Testing whether energies add for a quartic single well

(a) A particle on the line has H = −d²/dx² + V with V = x⁴/4 − x³/2 + 9x (ħ²/2m = 1). E₀ is its lowest energy. Let e₁ and e₂ be the corresponding energies with V replaced by V₁ = x⁴/8 − x³/2 and by V₂ = x⁴/8 + 9x. Prove or refute the claim E₀ ≥ e₁ + e₂.
(b) As in (a), with V = x⁴/2 − x³/2 + 9x, V₁ = x⁴/4 + 9x and V₂ = x⁴/4 − x³/2.
(c) As in (a), with V = 2x⁴ − x³/2 + 9x, V₁ = x⁴ + 9x and V₂ = x⁴ − x³/2.

Bounds are rounded outwards (lower ones down, upper ones up). Percentages and bounds on e₁ + e₂ come from the rounded numbers as printed.

(a) Adding the two Hamiltonians counts the kinetic energy twice, so the claim is not automatic. For real W(x), integrating ‖ψ′ + Wψ‖² by parts gives H = A†A + U, with A = d/dx + W and U = V + W′ − W². As A†A ≥ 0, H ≥ inf U, and a number lies under U if the difference can be written with no negative term.

For V₁. Take ψ = φ = e^(−3(x − 8/3)²/4), so that ψ′/φ = 4 − 3x/2. Averaging over the normalized φ², x is Gaussian with mean 8/3 and variance 1/3, so ⟨x⟩ = 8/3, ⟨x²⟩ = 67/9, ⟨x³⟩ = 584/27 and ⟨x⁴⟩ = 5275/81. Then
  kinetic = ⟨9x²/4 − 12x + 16⟩ = 67/4 − 32 + 16 = 3/4
  potential = ⟨x⁴/8 − x³/2⟩ = 5275/648 − 292/27 = −1733/648
and e₁ ≤ 3/4 − 1733/648 = −1247/648 < −1.92.

For V₂. Take ψ = φ = e^(−(x + 5/2)²), so that ψ′/φ = −2x − 5. Averaging over the normalized φ², x is Gaussian with mean −5/2 and variance 1/4, so ⟨x⟩ = −5/2, ⟨x²⟩ = 13/2 and ⟨x⁴⟩ = 389/8. Then
  kinetic = ⟨4x² + 20x + 25⟩ = 26 − 50 + 25 = 1
  potential = ⟨x⁴/8 + 9x⟩ = 389/64 − 45/2 = −1051/64
and e₂ ≤ 1 − 1051/64 = −987/64 < −15.42.

For V. With W = ax², U = (1/4 − a²)x⁴ − x³/2 + (2a + 9)x, and inf U is largest near a = −0.200. For W = −x²/4,
  W′ = −x/2 and W² = x⁴/16
  U = 3x⁴/16 − x³/2 + 17x/2
  U + 21/2 = 3x⁴/16 − x³/2 + 17x/2 + 21/2 = (3/16)(x² − 4x/3 − 16/3)² + (5/3)(x + 7/4)² + 1/16 ≥ 0
so E₀ ≥ −21/2 = −10.5.

So e₁ + e₂ ≤ −17.34 < −10.50 ≤ E₀, and the claim is true here. Numerically (uncertified) e₁ ≈ −1.983, e₂ ≈ −15.447 and E₀ ≈ −8.201, so the sum is off by 361% of the zero-point energy (2.56).

(b) For V₁. Take ψ = φ = e^(−5(x + 2)²/4), so that ψ′/φ = −5x/2 − 5. Averaging over the normalized φ², x is Gaussian with mean −2 and variance 1/5, so ⟨x⟩ = −2, ⟨x²⟩ = 21/5 and ⟨x⁴⟩ = 523/25. Then
  kinetic = ⟨25x²/4 + 25x + 25⟩ = 105/4 − 50 + 25 = 5/4
  potential = ⟨x⁴/4 + 9x⟩ = 523/100 − 18 = −1277/100
and e₁ ≤ 5/4 − 1277/100 = −288/25 = −11.52.

For V₂. Take ψ = φ = e^(−3(x − 1/2)²/8), so that ψ′/φ = 3/8 − 3x/4. Averaging over the normalized φ², x is Gaussian with mean 1/2 and variance 2/3, so ⟨x⟩ = 1/2, ⟨x²⟩ = 11/12, ⟨x³⟩ = 9/8 and ⟨x⁴⟩ = 115/48. Then
  kinetic = ⟨9x²/16 − 9x/16 + 9/64⟩ = 33/64 − 9/32 + 9/64 = 3/8
  potential = ⟨x⁴/4 − x³/2⟩ = 115/192 − 9/16 = 7/192
and e₂ ≤ 3/8 + 7/192 = 79/192 < 0.42.

For V. With W = ax², U = (1/2 − a²)x⁴ − x³/2 + (2a + 9)x, and inf U is largest near a = −0.314. For W = −x²/2,
  W′ = −x and W² = x⁴/4
  U = x⁴/4 − x³/2 + 8x
  U + 55/6 = x⁴/4 − x³/2 + 8x + 55/6 = (1/4)(x² − x − 4)² + (7/4)(x + 12/7)² + 1/42 ≥ 0
so E₀ ≥ −55/6 > −9.17.

So e₁ + e₂ ≤ −11.10 < −9.17 ≤ E₀, and the claim is true here. Numerically (uncertified) e₁ ≈ −11.535, e₂ ≈ 0.352 and E₀ ≈ −6.498, so the sum is off by 166% of the zero-point energy (2.82).

(c) For V₁. Take ψ = φ = e^(−3(x + 7/6)²/2), so that ψ′/φ = −3x − 7/2. Averaging over the normalized φ², x is Gaussian with mean −7/6 and variance 1/6, so ⟨x⟩ = −7/6, ⟨x²⟩ = 55/36 and ⟨x⁴⟩ = 4273/1296. Then
  kinetic = ⟨9x² + 21x + 49/4⟩ = 55/4 − 49/2 + 49/4 = 3/2
  potential = ⟨x⁴ + 9x⟩ = 4273/1296 − 21/2 = −9335/1296
and e₁ ≤ 3/2 − 9335/1296 = −7391/1296 < −5.70.

For V₂. Take ψ = φ = e^(−3(x − 1/6)²/4), so that ψ′/φ = 1/4 − 3x/2. Averaging over the normalized φ², x is Gaussian with mean 1/6 and variance 1/3, so ⟨x⟩ = 1/6, ⟨x²⟩ = 13/36, ⟨x³⟩ = 37/216 and ⟨x⁴⟩ = 505/1296. Then
  kinetic = ⟨9x²/4 − 3x/4 + 1/16⟩ = 13/16 − 1/8 + 1/16 = 3/4
  potential = ⟨x⁴ − x³/2⟩ = 505/1296 − 37/432 = 197/648
and e₂ ≤ 3/4 + 197/648 = 683/648 < 1.06.

For V. With W = bx² + a, U = (2 − b²)x⁴ − x³/2 − 2abx² + (2b + 9)x − a², and inf U is largest near a = 1.04 and b = −1.41. For W = 1 − 4x²/3,
  W′ = −8x/3 and W² = 16x⁴/9 − 8x²/3 + 1
  U = 2x⁴/9 − x³/2 + 8x²/3 + 19x/3 − 1
  U + 25/6 = 2x⁴/9 − x³/2 + 8x²/3 + 19x/3 + 19/6 = (x + 1)²[(2/9)(x − 17/8)² + 167/144] + (625/288)(x + 17/25)² ≥ 0
so E₀ ≥ −25/6 > −4.17.

So e₁ + e₂ ≤ −4.64 < −4.17 ≤ E₀, and the claim is true here. Numerically (uncertified) e₁ ≈ −5.739, e₂ ≈ 1.025 and E₀ ≈ −3.058, so the sum is off by 48% of the zero-point energy (3.45).